Anharmonic zero-point energy of H₂Br⁺

In dimensionless normal coordinates q ∈ ℝ³, without rotational and Coriolis terms, model H₂Br⁺ by H = Σωᵢ(pᵢ² + qᵢ²)/2 + V₃ + V₄ + 0.3Σqᵢ⁶, with pᵢ = −i∂ᵢ. In cm⁻¹, ω₁ = 2457 (Br–H stretch), ω₂ = 2449 (Br–H stretch) and ω₃ = 1063 (bend), and

V₃ = −180q₁³ − 535q₁q₂² + 69q₁q₃²,
V₄ = 17(q₁⁴ + q₂⁴) + 101q₁²q₂² − 35q₁²q₃² − 46q₂²q₃² − 0.88q₃⁴.

These are the leading terms, rounded, of a fit to B3LYP/def2-TZVPP gradients, and the sextic wall is added by hand. Bound the lowest eigenvalue E. All claims are about this model, not about experiment.

Bounds, including any figure marked "at least", are rounded outwards (lower ones down, upper ones up), and the threshold for t is rounded up. Widths and percentages come from the printed numbers.

The wall is needed. Without it, the potential along q = t(0, 0, 1) is 531.5t² − 0.88t⁴, negative beyond t = 24.6, so a wave packet moved out there has arbitrarily low energy.

The harmonic ground state has energy 2984.5, plus ¾(34 − 0.88) + ¼(101 − 35 − 46) = 29.84 from V₄ and 1.6875 from the wall. So E ≤ 3016.0275. At second order, V₃'s mean slopes lower this by 503²/4914 = 51.49, and its three-quantum states by 13.29 (9.73 from q₁q₂²). The result, 2951.25, is no bound.

For polynomials Wᵢ(q), ‖(∂ᵢ + Wᵢ)ψ‖² ≥ 0 says that pᵢ² ≥ ∂ᵢWᵢ − Wᵢ². So E ≥ L if the potential plus Σωᵢ(∂ᵢWᵢ − Wᵢ²)/2 − L is a sum of squares. A semidefinite program finds W and Gram matrices of sizes 8, 5, 5 and 2, which are then made exact and checked. The slack is the distance from L to the best upper bound, 2954.90, relative to the 61.1 by which the harmonic state lies above that.

terms in Wᵢ | coefficients | L | slack | time
linear | 4 | 1937.4 | 1670% | 200 ms
linear, and qᵢ², qᵢ³ | 8 | 2650.5 | 498% | 100 ms
any quadratic (without qᵢ³) | 9 | 2694.6 | 426% | 100 ms
cubic in qᵢ and one other mode | 18 | 2942.7 | 20% | 100 ms
any cubic | 18 | 2942.7 | 20% | 100 ms

Ritz's method gives E ≤ 2966.52 with up to 2 quanta (10 states), 2954.99 with up to 4 quanta (35 states), 2954.91 with up to 6 quanta (84 states) and 2954.90 with up to 14 quanta (680 states).

The last certificate's largest terms are

W₁ ≈ 0.996q₁ − 0.137 − 0.072q₁² − 0.068q₂² + 0.013q₃²
W₂ ≈ 0.997q₂ − 0.142q₁q₂ − 0.01q₂q₃² + 0.006q₁²q₂ + 0.004q₂³
W₃ ≈ 0.984q₃ + 0.034q₁q₃ − 0.02q₂²q₃ − 0.018q₁²q₃ − 0.0003q₃³

To first order, −535q₁q₂² calls for 2·(−535)/7355 = −0.15 as the coefficient of q₁q₂ in W₂; the optimum has −0.14. The dual program is a relaxation: it minimizes the energy over moments of q that obey just these inequalities. The next table gives the fall in L when one Wᵢ alone is kept linear, and uncertified moments for linear W / cubic W / the best Ritz state.

mode | loss | ⟨q⟩ | ⟨q²⟩ | ⟨q⁴⟩
1 (2457) | 170 | 0.053 / 0.205 / 0.200 | 0.612 / 0.560 / 0.552 | 9.41 / 0.75 / 0.94
2 (2449) | 210 | 0 | 0.852 / 0.519 / 0.513 | 18.85 / 0.62 / 0.79
3 (1063) | 1.3 | 0 | 1.221 / 0.516 / 0.515 | 38.74 / 0.80 / 0.79

Of the first row's slack, the second row (one-mode terms) removes 70%, and the fourth (those and pairs of modes) 98.8%. For this model of H₂Br⁺, 2942.7 ≤ E ≤ 2954.90, a width of 0.41% of E. The harmonic value 2984.5 is too high by at least 29, and the second-order one is not excluded. With the wall raised from 0.3, the same methods give [2949.6, 2959.0] (width 9.4) at 0.9 and [2960, 2973] (width 13) at 3.

Gaps and ratios use the printed bounds unless stated. Intermediate decimals and uncertified values are each rounded from full precision. The final lower bound is the row 'any cubic', and needs its whole certificate, not just the terms printed.